Delsarte–Yudin bounds for 12 pure states on ℂP² with the logarithmic repulsion −ln r

N = 12 pure states of a system with 3 levels act as classical particles. Unit vectors x and y have the distance r = √(1 − |⟨x,y⟩|²). The energy E sums −ln r over all 66 pairs, and E₀ is its minimum.

Bounds are rounded outwards (lower ones down, upper ones up). Gaps come from the printed bounds.

With t = |⟨x,y⟩|², a pair has f(t) = −½ ln(1 − t). The zonal polynomials of ℂP² are P₁ = (3t − 1)/2, P₂ = (10t² − 8t + 1)/3, P₃ = (35t³ − 45t² + 15t − 1)/4, P₄ = (126t⁴ − 224t³ + 126t² − 24t + 1)/5, … By the addition theorem, each structure factor S_k = 1 + (1/6) Σ_pairs P_k(t) is a sum of squares. For h = Σ c_k P_k,
E = 72 c₀ − 6 h(1) + Σ_pairs (f − h) + 6 Σ_(k≥1) c_k S_k,
so E₀ ≥ 72 c₀ − 6 h(1) if h ≤ f and c₁, c₂, … ≥ 0.

Where should h touch f? The uniform moments are ⟨t^j⟩ = 1/3, 1/6, 1/10, … If S₁ to S_m vanished, a particle's 11 partners would have Σ t^j = 12⟨t^j⟩ − 1 = 3, 1, 1/5, … up to j = m. Rule m, the Gauss or Radau quadrature for these sums, puts w partners at each root t of a polynomial. As f's derivatives are nonnegative, its Hermite interpolant there is an h ≤ f. Each has c_k ≥ 0, and proves E₀ ≥ 6 Σ w f. The last column is the rule's own 1 + Σ w P_(m+1)(t), which no real configuration can make negative. All entries are calculated from the unrounded t and w.
m | polynomial | t (w) | f(t) | lower bound | S_(m+1)
1 | 11t − 3 | 3/11 (11) | 0.1592 | 10.508 | −0.61
2 | t(3t − 1) | 0 (2), 1/3 (9) | 0, 0.2027 | 10.94755791 | 1.2
At m = 3, 5t² + 2t − 1 has a root outside (0, 1). Rule 2 has S₄ = 1.9, S₅ = 0.074, S₆ = 1.3, S₇ = 1.1, S₈ = 1.0, and nothing negative up to k = 14, so by duality those degrees add nothing.

The best of 1000 numerical descents has, numerically, the same distances around every particle. Its pairs lie at t = 0 (×12), 1/3 (×54), where f = 0, 0.2027. Its verified energy gives 10.94755791 ≤ E₀ ≤ 10.94755792. Random positions average 16.500, so the correlation energy (the amount that the upper bound saves) is 5.552. Relative to the correlation energy, the gap is 7.9% at degree 1 and under 10⁻⁵% at 2.

This configuration is thus optimal to the accuracy shown. Numerically it has S₁ = 0, S₂ = 0, S₃ = 1.17, S₄ = 1.87.